Weighted clusters for the spin-1/2 Heisenberg model in a field on a modulated simple cubic lattice, J = (1, 0.5, 0.8), h = 1

Spins 1/2 sit on an infinite simple cubic lattice with a periodic pattern of couplings. Its 3D cell has eight sites (A1 to A8), and A3(0,0,−1) is A3 shifted by (0,0,−1) cells. Each cell's 24 bonds form three symmetry classes:
class 1, J₁ = 1: A1–A3(0,0,−1), A1–A4, A2–A5, A2–A7, A3–A8, A4–A8(0,0,−1), A5–A6, A6–A7 (making squares)
class 2, J₂ = 0.5: A1–A3, A1–A4(0,1,0), A2–A5(0,1,0), A2–A7(0,0,−1), A3–A8(0,1,0), A4–A8, A5–A6(0,0,−1), A6–A7(0,−1,0) (making squares)
class 3, J₃ = 0.8: A1–A2, A1–A6(1,0,0), A2–A8(−1,1,−1), A3–A5(1,0,1), A3–A7, A4–A5, A4–A7(1,−1,0), A6–A8 (making chains)
H = Σ J Sᵢ·Sⱼ − h Σ Sᶻᵢ counts each bond once, with h = 1 and ħ = 1. Bound the ground-state energy per site, e.

Bounds are rounded outwards (lower ones down, upper ones up). Unless stated otherwise, gaps and percentages come from the printed numbers.

Let c₁, c₂, c₃ be the means of ⟨S·S⟩ over each class and m that of ⟨Sᶻ⟩ over the sites. Then e = c₁ + 0.5 c₂ + 0.8 c₃ − m. Let each bond take the field (5/23)|J| from each end. One bond splits by its total Sᶻ, with levels −0.75, 0.25, 3/92, 43/92 in class 1; −0.375, 0.125, 3/184, 43/184 in class 2; −0.6, 0.2, 3/115, 43/115 in class 3. Term by term, e ≥ −0.75 − 0.375 − 0.6 = −1.7250.

Any state bounds e from above. These repeat a unit along the given cell vectors, perhaps with commuting or disjoint gates on top, so that interval arithmetic can evaluate them on the infinite lattice.
optimized unit | repeated by | e ≤
eight unentangled spins | (1,0,0) (0,1,0) (0,0,1) | −0.6293
eight spins with 24 commuting gates exp(−iθSᶻSᶻ), one a bond, in local axes | (1,0,0) (0,1,0) (0,0,1) | −0.7314
one 16-site cluster | (1,0,0) (1,−1,2) (0,1,0) | −0.7094
one 16-site cluster joined by four 4-site gates | (1,0,0) (1,−1,1) (0,1,1) | −0.7341

For Anderson's cluster bound, spread one cell's total couplings, 8 for c₁, 4 for c₂, 6.4 for c₃ and −8 for m, over the matching terms in a cluster, to make an operator W. Averaged over its symmetry copies, ⟨W⟩ = 8e in the ground state, so e ≥ λ/8 for its lowest eigenvalue λ. The weights can be tuned, and other terms added with weights that cancel over equivalent places, since neither changes that average. These are six of 50 clusters tried with tuned weights, each the best trade-off of bound and simplicity in its size range, except V, picked as a weaker contrast:
I, a square with two of its 16 neighbours: A1, A2, A5, A4, A3(0,0,−1), A7(0,0,−1)
II, a class-3 bond with six of its ten neighbours: A1, A2, A3, A7(0,0,−1), A7, A3(0,0,−1), A4, A5
III, A1 with its six neighbours and three further sites: A1, A3, A4(0,1,0), A8(0,1,0), A2, A6(1,0,0), A4, A3(0,0,−1), A5, A5(1,0,0)
IV, A1 with its six neighbours and five further sites: A1, A3, A4(0,1,0), A8(0,1,0), A2, A6(1,0,0), A4, A3(0,0,−1), A5, A5(1,0,0), A7, A7(1,0,0)
V, a class-2 square with eight of its 16 neighbours: A1, A3, A8(0,1,0), A4(0,1,0), A2, A7, A5(0,1,0), A6(1,0,0), A6(0,1,0), A7(1,0,0), A2(1,0,1), A5(1,0,1)
VI, a class-3 bond with its ten neighbours and two further sites: A1, A2, A3, A7(0,0,−1), A7, A3(0,0,−1), A4, A5, A4(0,1,0), A5(0,1,0), A6(1,0,0), A8(−1,1,−1), A6, A8(0,0,−1)

The table has certified lower bounds on e, with the number of free weights in brackets. The gap is from a row's best bound to the best trial state's energy, relative to that energy's magnitude, 0.7341.
cluster | sites | bonds by class | equal weights | tuned weights | added pair terms | added three-site terms | gap | seconds
I | 6 | 3+1+3 | −1.0264 | −0.9717 (9) | −0.9682 (23) | −0.9588 (52) | 31% | 0.2
II | 8 | 4+2+4 | −0.9483 | −0.8934 (6) | −0.8910 (16) | −0.8816 (37) | 20% | 0.8
III | 10 | 4+4+4 | −1.0262 | −0.8234 (8) | −0.8134 (22) | −0.8109 (41) | 10% | 2
IV | 12 | 6+4+6 | −0.9313 | −0.8183 (11) | −0.8063 (39) | −0.7999 (130) | 9.0% | 46
V | 12 | 4+8+8 | −1.0018 | −0.9563 (2) | −0.9538 (4) | −0.9509 (8) | 30% | 3
VI | 14 | 8+4+7 | −0.9081 | −0.8076 (14) | −0.7931 (66) | not run | 8.0% | 42
On VI, tuned weights close 58% of the gap from −0.9081 and added pair terms 8.3%. The 10 sites of III beat the 12 of V by 0.14.

Number the sites of VI from 1 to 14. Each row's terms share its weight evenly.
for | terms | equal weight | mean in a ground state of that W | tuned weight
c₁ | 1–6, 2–5 | 2 | −0.303 | 3.5
c₁ | 1–7, 2–8 | 2 | −0.321 | 3.6
c₁ | 5–13, 6–14 | 2 | −0.441 | 0.4
c₁ | 7–14, 8–13 | 2 | −0.380 | 0.5
c₂ | 1–3, 2–4 | 2 | −0.309 | 2
c₂ | 1–9, 2–10 | 2 | −0.341 | 2
c₃ | 1–2 | 32/35 | −0.258 | 3
c₃ | 1–11, 2–12 | 64/35 | −0.212 | 2.7
c₃ | 3–5, 4–6 | 64/35 | −0.334 | 0.3
c₃ | 7–8 | 32/35 | −0.341 | 0.4
c₃ | 9–10 | 32/35 | −0.421 | 0
m | 1, 2 | −8/7 | −0.058 | −4.4
m | 3, 4 | −8/7 | 0.253 | −0.4
m | 5, 6 | −8/7 | 0.032 | −0.9
m | 7, 8 | −8/7 | 0.090 | −1.1
m | 9, 10 | −8/7 | 0.128 | −0.4
m | 11, 12 | −8/7 | 0.437 | −0.5
m | 13, 14 | −8/7 | 0.117 | −0.3
Equal weights let m be −0.058 on site 1 but 0.437 on the equivalent site 11. Tuning gives these two terms the weights −2.2 and −0.25, and both means become 0.072 in a mixture of the tuned W's lowest states. For total Sᶻ = −1, 0, 1, 2, 3, W's lowest levels are −6.1970, −6.3843, −6.4622, −6.4570, −6.3596, and no other sector goes below the least of them. With these rounded weights, interval Cholesky factorization proves W ≥ −6.4622, so e ≥ −0.8078. The table's −0.8076 comes from a separate certificate, with the weights tuned to seven decimals.

That optimum still tells apart operators that the lattice makes equivalent. Added terms equalize the sets (a), (b) and (c) in turn, each the best of up to four tried, using eleven of the 52 further free weights.
set | added terms | mean just before its turn | weight
(a) | SˣSˣ + SʸSʸ on 1–13, 2–14 | −0.172 | 1.52
(a) | SˣSˣ + SʸSʸ on 3–8, 4–7 | −0.225 | −0.53
(a) | SˣSˣ + SʸSʸ on 5–7, 6–8 | −0.210 | −0.64
(a) | SˣSˣ + SʸSʸ on 11–14, 12–13 | −0.246 | −0.35
(b) | SˣSˣ + SʸSʸ on 1–4, 2–3 | 0.186 | 0.1
(b) | SˣSˣ + SʸSʸ on 1–5, 2–6 | 0.183 | −1.01
(b) | SˣSˣ + SʸSʸ on 7–11, 8–12 | 0.195 | 0.42
(b) | SˣSˣ + SʸSʸ on 7–13, 8–14 | 0.211 | −0.45
(b) | SˣSˣ + SʸSʸ on 9–11, 10–12 | 0.217 | 0.94
(c) | Sᶻ₁Sᶻ₄, Sᶻ₂Sᶻ₃ | 0.045 | 0.24
(c) | Sᶻ₁Sᶻ₅, Sᶻ₂Sᶻ₆ | 0.042 | −0.41
(c) | Sᶻ₇Sᶻ₁₁, Sᶻ₈Sᶻ₁₂ | 0.048 | 0.39
(c) | Sᶻ₇Sᶻ₁₃, Sᶻ₈Sᶻ₁₄ | 0.031 | −0.85
(c) | Sᶻ₉Sᶻ₁₁, Sᶻ₁₀Sᶻ₁₂ | 0.059 | 0.63
The 18 earlier weights are now 3.64, 3.59, 0.51, 0.26, 1.95, 2.05, 3.07, 2.96, 0.28, 0.08, 0.01, −4.71, −0.38, −0.94, −0.77, −0.37, −0.56, −0.27. With this rounding, W ≥ −6.3879, so e ≥ −0.7985, a gain of 0.0093. With unrounded weights, the three steps bring 64%, 16% and 20% of the gain. The table's −0.7931 comes from a separate certificate, with all 66 free weights tuned to seven decimals.

The best lower bound is the table's entry for VI with added pair terms, whose certificate isn't printed. So −0.7931 ≤ e ≤ −0.7341, which is 0.1048 to 0.1638 below the unentangled state's −0.6293. Diagonalizing 16 sites with periods (1,0,0) (1,−1,1) (0,1,1) gives an uncertified −0.7810.
uncertified mean | optimum of cluster VI | best trial state | difference × coefficient in e
c₁ | −0.3388 | −0.3201 | 0.0187
c₂ | −0.2698 | −0.2027 | 0.0336
c₃ | −0.3116 | −0.2813 | 0.0242
m | 0.0700 | 0.0877 | −0.0177
The last column adds up to 0.0588, which differs from cluster VI's gap of 0.0590 owing to rounding.

Retuning cluster IV, without added terms, at other values of h gives these bounds, beside its uncertified means:
h | e ≥ | c₁ | c₂ | c₃ | m
0.25 | −0.7818 | −0.37 | −0.27 | −0.33 | 0.02
0.5 | −0.7886 | −0.37 | −0.27 | −0.33 | 0.04
0.75 | −0.8007 | −0.36 | −0.27 | −0.32 | 0.06
1.25 | −0.8412 | −0.34 | −0.26 | −0.30 | 0.10
1.5 | −0.8699 | −0.33 | −0.25 | −0.29 | 0.13
2 | −0.9449 | −0.29 | −0.23 | −0.25 | 0.17
Used as a trial state at another h, the original ground state has energy e + (−m)(h − 1), which can't be below that row's bound. Since e ≤ −0.7341, h = 2 gives m ≤ (−0.9449 + 0.7341)/(−1) ≤ 0.211 and h = 0.25 gives m ≥ (−0.7818 + 0.7341)/0.75 ≥ −0.064.